Sturmian bounds for H₈⁷⁺ as a piece of the face-centred cubic lattice

Nuclei 1–8, each of charge 1, are fixed at (0,0,2), (0,1,1), (0,2,2), (1,1,0), (1,1,2), (2,0,2), (2,1,1) and (2,2,2), in units of 2/√2. An electron in ℝ³, at distances r₁, …, r₈ from them, has H = −½Δ − 1/r₁ − … − 1/r₈ in atomic units. We enclose its ground energy E.

Bounds are rounded outwards (lower ones down, upper ones up), and the ratios Mv/v up for E's lower bound and down for its upper one. Gaps and percentages of −E come from the printed bounds.

The point group C₂v makes the sites within {1,3,6,8} and {2,7} equivalent. The table gives the distances Rᵢⱼ, the potential of the other charges Zⱼ, and ⟨H⟩ (rounded up) in each nucleus's own 1s orbital. Distances, overlaps and matrices are shown rounded, but used unrounded.
site | to 1 | to 2 | to 3 | to 4 | to 5 | to 6 | to 7 | to 8 | Σ Zⱼ/Rᵢⱼ | 1s energy
1 | 0 | 2 | 2.83 | 3.46 | 2 | 2.83 | 3.46 | 4 | 2.53 | −2.96
2 | 2 | 0 | 2 | 2 | 2 | 3.46 | 2.83 | 3.46 | 2.93 | −3.31
4 | 3.46 | 2 | 3.46 | 0 | 2.83 | 3.46 | 2 | 3.46 | 2.51 | −2.94
5 | 2 | 2 | 2 | 2.83 | 0 | 2 | 2 | 2 | 3.35 | −3.68
Site 5 gives E ≤ −3.68, and merging all 8 units of charge gives E ≥ −32.

In the inner product of −½Δ + k²/2, k/rᵢ = Σₙ Pᵢₙ/n, where Pᵢₙ projects on the n² Sturmians of shell n about site i (hydrogen orbitals, all with exponent k). So H ≥ −k²/2 exactly when K = Σ ZᵢPᵢₙ/n is at most k (Birman–Schwinger). Past shell N, replacing 1/n by 1/(N+1) raises K and gives a lower bound on E, while replacing it by 0 gives an upper bound. As Σₙ Pᵢₙ = 1, either leaves a finite matrix.

For N = 1, K ≤ 4 + ½Σ ZᵢPᵢ₁, and that sum's nonzero eigenvalues are those of Mᵢⱼ = S(Rᵢⱼ)Zⱼ, with the overlap S(R) = (1+kR)e^(−kR). For a positive v, the top one lies between the least and greatest (Mv)ᵢ/vᵢ (Collatz–Wielandt). At k = 4.6, S(2) = 0.0010 and the rest are under 0.0005. With v = 1 the greatest ratio is 1.007. So K ≤ 4 + 1.007/2 ≤ 4.6, and E ≥ −10.58.
For the upper bound, K ≥ Σ ZᵢPᵢ₁. At k = 1.62, S(2) = 0.166, S(2.83) = 0.057, S(3.46) = 0.024 and S(4) = 0.011. Here are M, with its columns summed over equivalent sites, and a v:
M | 1,3,6,8 | 2,7 | 4 | 5 | v | Mv/v
1 | 1.126 | 0.190 | 0.024 | 0.166 | 3 | 1.680
2 | 0.380 | 1.057 | 0.166 | 0.166 | 4 | 1.674
4 | 0.097 | 0.332 | 1 | 0.057 | 3 | 1.634
5 | 0.664 | 0.332 | 0.057 | 1 | 5 | 1.698
So K reaches 1.634 ≥ 1.62, and E ≤ −1.3122.

More shells, with k tuned, give these bounds in interval arithmetic. Only functions invariant under C₂v are needed, as the ground state is positive.
N | functions | tail 8/(N+1) | lower | upper | gap/(−E) | time
1 | 4 | 4 | −10.2 | −1.3 | 226% | 20 ms
2 | 15 | 8/3 | −5.66 | −2.14 | 90% | 20 ms
3 | 38 | 2 | −4.31 | −2.91 | 36% | 20 ms
4 | 76 | 8/5 | −4.03 | −3.51 | 13% | 20 ms
6 | 215 | 8/7 | −3.953 | −3.904 | 1.2% | 50 ms
8 | 464 | 8/9 | −3.942 | −3.922 | 0.51% | 0.1 s
12 | 1420 | 8/13 | −3.9367 | −3.9311 | 0.14% | 1.8 s
13 | 1778 | 4/7 | −3.9363 | −3.9319 | 0.11% | 2.6 s
From N = 8 to 13 the gap falls like N^−3.1. The upper bound passes site 5's −3.68 by N = 6. An uncertified Ritz calculation in 380 Gaussians gives −3.9346.

A cut only misprices the weight beyond it. Here, uncertified, are the N = 13 trial state's weights ⟨Pᵢₙ⟩ in percent, the Gaussians' ⟨1/rᵢ⟩ = −∂E/∂Zᵢ, and the same derivative of the N = 2 lower bound.
site | n=1 | 2 | 3 | 4 | 5 | 6 | n>6 | ⟨1/rᵢ⟩ | at N=2
1 | 2.6 | 9.6 | 24.9 | 33.9 | 20.6 | 5.2 | 3.2 | 0.484 | 1.23
2 | 8.5 | 18.8 | 29.4 | 26.9 | 12.0 | 2.5 | 1.9 | 0.615 | 1.41
4 | 1.7 | 6.7 | 19.1 | 31.8 | 27.0 | 9.8 | 3.9 | 0.440 | 1.17
5 | 33.8 | 36.4 | 21.0 | 6.7 | 1.1 | 0.3 | 0.7 | 1.00 | 1.78
So ⟨−½Δ⟩ ≈ −3.935 + 4×0.484 + 2×0.615 + 0.440 + 1.00 ≈ 0.67. Cutting only some sites from 8 shells to 2 drops the lower bound from −3.942 to −4.605 for {1,3,6,8} (17% of −E), −4.131 for {2,7} (4.8%), −4.110 for {4} (4.3%) and −3.962 for {5} (0.51%).

Changing the charge of {1,3,6,8}, at N = 8:
charge | E
0.25 | [−2.565, −2.552]
0.5 | [−3.005, −2.990]
0.75 | [−3.465, −3.448]
1 | [−3.942, −3.922]
1.25 | [−4.436, −4.409]
1.5 | [−4.951, −4.908]
E is concave in it, with slope −4⟨1/r₁⟩. So the chords from 1 to 0.5 and 1.25 prove 0.45 ≤ ⟨1/r₁⟩ ≤ 0.514.